Grand potential of free fermions on a three-dimensional net with coordination 6 and 7 at T = 1

The infinite net has sites A, B and C in each cell (r₁,r₂,r₃). The bonds are A–A(0,0,1), A–B, A–B(0,−1,0), A–C, A–C(0,−1,0), B–B(0,1,0), B–B(0,0,1), B–C(−1,0,0), C–C(0,1,0), C–C(0,0,1) and their translates, where a bare letter means cell 0. Spinless fermions hop with the one-particle matrix h, whose elements are −1 on every bond, at zero chemical potential. With Boltzmann's constant 1, bound W = −T ln 2 − Ω, where Ω is the grand potential per site.

Bounds are rounded outwards (lower ones down, upper ones up), and the gaps between them come from the printed numbers.

Over h's eigenvalues ε, Ω = ⟨ε⟩/2 − T⟨ln 2cosh(ε/2T)⟩. So W is the mean of g(x) = ln cosh((1/2)√x) over the spectrum of x = h². As a sum of T ln(1 + x/ν²) over Matsubara frequencies ν, g has derivatives of alternating sign. The largest absolute row sum of h is 7, so x ≤ 49.

Summing the squares in a row of hᵏ gives the diagonal of h²ᵏ.
At A, h²: 6×1² = 6; h⁴: 6² + 10×2² + 14×1² = 90; h⁶: 6×15² + 4×6² + 3×4² + 36×3² + 12×2² + 10×1² = 1924; h⁸: 90² + 10×48² + 4×34² + 4×30² + 6×28² + 6×16² + 12×12² + 26×8² + 28×6² + 4×5² + 30×4² + 8×3² + 6×2² + 10×1² = 50690.
At B and C, h²: 7×1² = 7; h⁴: 7² + 13×2² + 14×1² = 115; h⁶: 2×18² + 17² + 2×16² + 2×15² + 6×6² + 4×4² + 38×3² + 12×2² + 10×1² = 2579; h⁸: 115² + 2×56² + 7×52² + 4×48² + 4×34² + 2×32² + 2×31² + 4×30² + 2×28² + 8×16² + 15×12² + 26×8² + 34×6² + 2×5² + 28×4² + 12×3² + 2² + 10×1² = 69119.

For k = 0, 1, …, the moments mₖ = ⟨xᵏ⟩ begin 1, 20/3, 320/3, 7082/3, 62976, 5701610/3, 187238330/3, 2173421434. The means of (49 − x)xᵏ begin 127/3, 220, 2866, 158090/3, 3555862/3, 30713520.

A Gauss, Radau or Lobatto rule replaces the spectrum by a few weighted nodes with the same moments up to order K, fixing none, one or both ends of x's range as nodes. The others are the roots of a polynomial that is orthogonal under the weight which vanishes at those ends. The rule integrates a Hermite interpolant of g, whose remainder has one sign, so rules with a node at 0 give lower bounds and the others upper bounds.
K = 1: Lobatto gives (127/147) g(0) + (20/147) g(49), so W ≥ 0.382.
   Gauss gives g(20/3), so W ≤ 0.671.
K = 2: Radau gives (7/12) g(0) + (5/12) g(16), so W ≥ 0.552.
   Radau gives 0.96644 g(660/127) + 0.033555 g(49) ≈ 0.52584 + 0.09421, so W ≤ 0.621.
K = 3: Lobatto gives 0.5193 g(0) + 0.469457 g(1433/110) + 0.01124 g(49) ≈ 0 + 0.5343 + 0.0316, so W ≥ 0.565.
   Gauss, from the roots of 280x² − 7423x + 19620, gives 0.82053 g(2.9776) + 0.17947 g(23.533) ≈ 0.274 + 0.312, so W ≤ 0.586.
K = 4: Radau, from the roots of 9810x² − 378080x + 2575559, gives 0.4276 g(0) + 0.49531 g(8.8397) + 0.077045 g(29.70) ≈ 0 + 0.41770 + 0.15687, so W ≥ 0.5745.
   Radau, from the roots of 328173x² − 7201375x + 15206898, gives 0.75853 g(2.3670) + 0.23658 g(19.577) + 0.004892 g(49) ≈ 0.20526 + 0.36222 + 0.01374, so W ≤ 0.5813.
K = 5: Lobatto, from the roots of x² − 32.47247x + 183.4974, gives 0.3882 g(0) + 0.491717 g(7.28537) + 0.11765 g(25.187) + 0.002471 g(49) ≈ 0 + 0.35478 + 0.21445 + 0.00694, so W ≥ 0.5761.
   Gauss, from the roots of 3304277x³ − 166493548x² + 1905302987x − 2743004698, gives 0.66546 g(1.6773) + 0.29828 g(14.443) + 0.036257 g(34.267) ≈ 0.13074 + 0.36664 + 0.08109, so W ≤ 0.5785.

Gaps are relative to the last row's midpoint, W ≈ 0.578, and some odd K are skipped.
K | W ≥ | W ≤ | gap/W
6 | 0.57716 | 0.57797 | 0.14%
7 | 0.57733 | 0.57763 | 0.052%
8 | 0.57745 | 0.57756 | 0.019%
10 | 0.577494 | 0.577509 | 0.0026%
12 | 0.5774994 | 0.5775014 | 0.00035%
14 | 0.57750013 | 0.57750042 | 5.0×10⁻⁵%
These rules and 14 exact moments took 0.4 s. The high-temperature series begins 5/6 − 5/9 + 3541/4320 − 697/420 ≈ −0.5621, with growing terms from the second on. Over a range of T, K = 8 gives:
T | W ≥ | W ≤
4 | 0.200365 | 0.200366
2 | 0.364630 | 0.364631
1 | 0.57745 | 0.57756
1/2 | 0.7683 | 0.7726
1/4 | 0.889 | 0.913

The derivatives of ½√x tanh(√x/2T) and of √x alternate too. At K = 14, the first gives the energy −0.8874637 ≤ ⟨H − μN⟩ ≤ −0.8874598 per site, hence for the entropy s = (⟨H − μN⟩ − Ω)/T, 0.3831836 ≤ s ≤ 0.3831879. The second gives −1.070 ≤ Ω ≤ −1.042 at T = 0.